Bounds on ground-state correlations in the Hubbard model on the chain of edge-sharing hexagons at n = 1

Spin-½ electrons move on an infinite one-dimensional lattice with sites A, B, C and D in each cell. Each cell's bonds, with the far end's cell offset in brackets, are of two types:
  α (legs): A–B, C–D, B–A(1), D–C(1)
  β (rungs): A–C
Coordination numbers are 3 for A and C, and 2 for B and D.

  H = −Σ_bonds t T_ij + Σ_sites (U/2) q_i²,

with T_ij = Σ_σ (c†_iσ c_jσ + h.c.) and q_i = n_i − 1. Here t = 1 and U = 10. There is n = 1 electron per site, and e is the ground-state energy per site. What can be proved about ⟨q(B0)²⟩ and ⟨S(A0)·S(C0)⟩, with S_i the spin at i, and about other local means, in any ground state averaged over the translations and point symmetries of H? Sites are named by position, so B1 is site B of cell 1.

Bounds and proved ranges are rounded outwards (lower ends down, upper ends up). Percentages and ratios come from the printed numbers.

Averaging also over spin rotations and the particle–hole symmetry changes none of the means bounded here. The state's expectation values (moments) have the given density, and obey four more kinds of constraint. Minimizing and maximizing a mean over all symmetric moments that do so is a semidefinite program, whose dual certifies the range.

Positivity: ⟨O†O⟩ ≥ 0 for every O on one bond, and for all linear combinations of the following. Operators are taken from windows: those of radius 0 to 3, counted in bonds, around the sites A0 B0 hold 2, 5, 10 and 14 sites. The largest supplies c_i; b_i. That of radius 2 supplies S_i; {n_i, n_i²}; c_i c_i; c†_i c_j; c_i c_j; q_i c_j; S_i c_j; c†_i c_j c_j. Here a pair i, j is a bond; b_iσ = (2n_i,−σ − 1)c_iσ. Adjoints and all spin components are included. Positivity is also imposed for all O on the sites A0 B0 C0 D0. These involve 790 moments and give e ≥ −0.3450.

Energy: a ground state lies below every trial state. Uncorrelated sites, filled at random so as to minimize just the on-site terms, have energy 0. A Hartree–Fock state (local spins up to 0.48, hardly any net spin) gives e ≤ −0.2460. Matrix-product states of bond dimension 16, 40 and 100 give e ≤ −0.2984, −0.3081 and −0.3093. So the moments' energy is held below −0.3093.

Stationarity: ⟨[H, O]⟩ = 0 for every number-conserving O. A search among O of low degree gave 23 independent equations with no new moments, raising the bound to −0.3436. Examples follow. We write P_ij = c†_i↑ c†_i↓ c_j↓ c_j↑ + h.c., X_ij = Σ_σ (c†_iσ c_jσ + h.c.)(n_i,−σ − ½), Y_ij = Σ_σ (c†_iσ c_jσ + h.c.)(n_i,−σ − n_j,−σ)², S_ij = ½ c†_i σ c_j + h.c. (σ being the Pauli matrices) and R_kij = c†_k↑ c†_k↓ (c_i↓ c_j↑ + c_j↓ c_i↑) + h.c.
O = Σ_σ (n_i,−σ − ½) c†_iσ c_jσ − h.c., with i = B1, j = A1, gives after merging equivalent terms
  −1 + 2⟨q(B1)²⟩ − ⟨q(A1) q(B1)⟩ + 4⟨S(A1)·S(B1)⟩ + 2⟨P(A1,B1)⟩ + 5⟨Y(A1,B1)⟩ + ⟨X(B1,C1)⟩ + ⟨X(B0,B1)⟩ − 0.5⟨q(B1) T(A1,A2)⟩ + 2⟨S(B1)·S(A1,A2)⟩ + ⟨R(B1,A1,A2)⟩ = 0.
From the best trial state's unrounded means these terms are about −1.00, 0.10, 0.02, −1.50, 0.05, 2.34, 0.01, 0.02, 0.02, −0.10 and 0.04, which cancel to two decimals. Without stationarity, the moments found at the lowest and highest ⟨q(B0)²⟩ make it −0.99 and 0.96.
O = Σ_σ (n_i,−σ − ½) c†_iσ c_jσ − h.c., with i = A1, j = B1, gives after merging equivalent terms
  −1 + 2⟨q(A1)²⟩ − ⟨q(A1) q(B1)⟩ + 4⟨S(A1)·S(B1)⟩ + 2⟨P(A1,B1)⟩ + 5⟨Y(A1,B1)⟩ + ⟨X(A1,A2)⟩ − 0.5⟨q(A1) T(B1,C1)⟩ + 2⟨S(A1)·S(B1,C1)⟩ + ⟨R(A1,B1,C1)⟩ − 0.5⟨q(A1) T(B0,B1)⟩ + 2⟨S(A1)·S(B0,B1)⟩ + ⟨R(A1,B0,B1)⟩ = 0.
From the best trial state's unrounded means these terms are about −1.00, 0.13, 0.02, −1.50, 0.05, 2.34, 0.02, 0.02, −0.09, 0.04, 0.02, −0.09 and 0.04, which cancel to two decimals. Without stationarity, the moments found at the lowest and highest ⟨q(B0)²⟩ make it −0.93 and 0.74.
O = Σ_σ (n_i,−σ − ½) c†_iσ c_jσ − h.c., with i = C0, j = A0, gives after merging equivalent terms
  −1 + 2⟨q(A0)²⟩ − ⟨q(A0) q(C0)⟩ + 4⟨S(A0)·S(C0)⟩ + 2⟨P(A0,C0)⟩ + 5⟨Y(A0,C0)⟩ + 2⟨X(A0,D0)⟩ − ⟨q(C0) T(A0,D0)⟩ + 4⟨S(C0)·S(A0,D0)⟩ + 2⟨R(C0,A0,D0)⟩ = 0.
From the best trial state's unrounded means these terms are about −1.00000, 0.13448, 0.01883, −1.11616, 0.03766, 1.94480, 0.03786, 0.04083, −0.17984 and 0.08166, with sum 0.00012. Without stationarity, the moments found at the lowest and highest ⟨q(B0)²⟩ make it −0.08 and −0.05.

Stability: the state is a ground state of H − μN for some chemical potential μ, so ⟨O†[H − μN, O]⟩ ≥ 0. This is imposed for linear combinations of one-site operators from the window of radius 2. Particle–hole symmetry allows μ = 0, so they may add or remove particles. For Hermitian O it is the sum rule ⟨[O, [H, O]]⟩ ≥ 0:
  O = q(B0) gives 2⟨T(A0,B0)⟩ ≥ 0.

The table has the proved ranges as constraints are added, and then as some are weakened again.
constraints | ⟨q(B0)²⟩ | ⟨S(A0)·S(C0)⟩ | seconds
single bonds and energy | 0.0031 to 0.4368 | −0.747 to 0.249 | <0.1
positivity and energy | 0.0236 to 0.1015 | −0.556 to 0.168 | 3
+ stationarity | 0.0401 to 0.0753 | −0.547 to 0.164 | 3
+ stability | 0.0401 to 0.0752 | −0.547 to 0.164 | 4
all four, with the mean-field ceiling −0.2460 | 0.0250 to 0.0983 | −0.674 to 0.233 | 4
no energy ceiling | 0.0000 to 0.1066 | −0.707 to 0.250 | 4
no energy ceiling and no stability | 0.0000 to 1.0000 | −0.724 to 0.250 | 3
For ⟨q(B0)²⟩, stationarity narrows the range by 55%. With no ceiling it is 3.0 times as wide, and there stability cuts 89% of the range. For ⟨S(A0)·S(C0)⟩, stationarity narrows the range by 1.8%. With no ceiling it is 1.3 times as wide.

With all constraints, the proved ranges are these, beside uncertified values.
mean | bonds apart | proved range | best trial state | mean field
⟨q(B0)²⟩ | 0 | 0.0401 to 0.0752 | 0.0484 | 0.0385
⟨q(A0)²⟩ | 0 | 0.056 to 0.105 | 0.067 | 0.057
⟨T(A0,C0)⟩ | 1 | 0.094 to 0.686 | 0.422 | 0.385
⟨T(A0,B0)⟩ | 1 | 0.426 to 0.634 | 0.493 | 0.388
⟨S(A0)·S(C0)⟩ | 1 | −0.547 to 0.164 | −0.279 | −0.235
⟨S(A0)·S(B0)⟩ | 1 | −0.468 to −0.254 | −0.376 | −0.240
⟨S(A0)·S(D0)⟩ | 2 | −0.363 to 0.230 | 0.164 | 0.226
⟨S(A0)·S(A1)⟩ | 2 | −0.371 to 0.250 | 0.145 | 0.222
⟨S(B0)·S(B1)⟩ | 2 | −0.307 to 0.250 | 0.169 | 0.231
⟨q(A0) q(B0)⟩ | 1 | −0.037 to −0.014 | −0.023 | −0.019
⟨q(A0) q(C0)⟩ | 1 | −0.047 to 0.012 | −0.019 | −0.018
⟨q(A0) q(D0)⟩ | 2 | −0.019 to 0.018 | −0.001 | −0.0002
⟨q(A0) q(A1)⟩ | 2 | −0.032 to 0.027 | −0.001 | −0.0002
⟨q(B0) q(B1)⟩ | 2 | −0.025 to 0.022 | −0.001 | −0.0002
⟨P(A0,B0)⟩ | 1 | 0.015 to 0.035 | 0.023 | 0.019
⟨P(A0,C0)⟩ | 1 | −0.007 to 0.042 | 0.019 | 0.018

The sign of the spin correlation is antiferromagnetic for ⟨S(A0)·S(B0)⟩, and left open for ⟨S(A0)·S(C0)⟩, ⟨S(A0)·S(D0)⟩, ⟨S(A0)·S(A1)⟩ and ⟨S(B0)·S(B1)⟩. The ranges exclude the mean-field value of ⟨q(B0)²⟩, ⟨T(A0,B0)⟩ and ⟨S(A0)·S(B0)⟩. The energy itself is known to 11% of the 0.3093 gained over the uncorrelated sites: −0.3436 ≤ e ≤ −0.3093.